Particular solutions in a notched pentagon

The vertices are A(0, 0), B(3, 0), C(6, 2), D(1, 2) and E(1, 1), anticlockwise. Enclose the lowest eigenvalues of the continuum −∇² with hard walls.

Bounds are rounded outwards (lower ones down, upper ones up), and the relative error ε is rounded up.

In polar coordinates about a corner, with θ = 0 on the next side and continuous across the polygon, write [ν] = J_ν(1.88r) sin νθ. If ν is a multiple of 180°/angle, this vanishes on both adjacent sides. The sum u of the terms below solves −∇²u = 1.88²u exactly, and is fitted to be small on the walls. Every fit starts from an accurate finite-element estimate of the level.

corner | angle | terms | r, θ at (2.4, 1) | value there
A | 45° | −0.97[4] | 2.600, 22.6° | −0.3730
B | 146.31° | 1[1.230] + 0.02[2.461] + 0.22[3.691] − 0.3[4.921] | 1.166, 87.3° | 0.5108
C | 33.69° | 1.21[5.343] | 3.736, 15.5° | 0.4356
D | 90° | −0.83[2] + 0.02[4] | 1.720, 54.5° | −0.3804
E | 225° | 1.02[4/5] − 0.37[8/5] − 0.31[12/5] + 1.36[16/5] + 0.47[4] + 0.56[24/5] | 1.400, 135.0° | 0.8063

side | u at its midpoint, corner by corner | proved bound on its size along the side
AB | −0.019 − 0.149 + 0.163 = −0.005 | 0.025
BC | 0.173 + 0.133 − 0.333 = −0.027 | 0.031
CD | −0.002 + 0.137 − 0.134 = 0.001 | 0.028
DE | 0.1292 − 0.0838 − 0.0393 = 0.0061 | 0.017
EA | 0.0650 − 0.3020 + 0.2394 = 0.0024 | 0.0095

On the disc of radius 1 about (2.4, 1), the angular mean of u is 0.999 J₀(1.88r), whose square integrates to 0.999²π×1²(J₀² + J₁²), with J₀ = 0.293 and J₁ = 0.582 at the rim. So ‖u‖ ≥ 1.15. Then ε = (wall maximum)√area/‖u‖ ≤ 0.031√7.5/1.15 ≤ 0.074, and Moler–Payne puts a level between 1.88²/(1 ± ε), in [3.29, 3.82]. It is λ₁, since finite elements prove λ₂ ≥ 6.29. Longer sums, with the wavenumber refitted, give:

terms | relative error ε | lower | upper | time
16 | 0.058 | 3.35 | 3.78 | 0.2 s
24 | 0.0027 | 3.550 | 3.570 | 0.3 s
32 | 0.00020 | 3.5587 | 3.5602 | 0.4 s
40 | 3.1×10⁻⁵ | 3.55933 | 3.55957 | 0.4 s
48 | 7.7×10⁻⁶ | 3.559422 | 3.559478 | 0.4 s

With one corner left out and all 32 terms placed at the others, ε is 0.13 without E (ν = 4/5), 0.039 without B (ν = 1.230), 0.00041 without D (ν = 2), 0.00019 without A (ν = 4) and 0.00017 without C (ν = 5.343).

Higher levels are enclosed in the same way, and numbered by finite-element bounds on their neighbours.

level | the one before ≤ | the next ≥ | ε, 48 terms | enclosure
2 | 3.56 | 9.64 | 1.7×10⁻⁵ | 6.34971 to 6.34994
3 | 6.35 | 11.0 | 0.00022 | 9.7603 to 9.7647
4 | 9.77 | 13.5 | 0.00011 | 11.2187 to 11.2213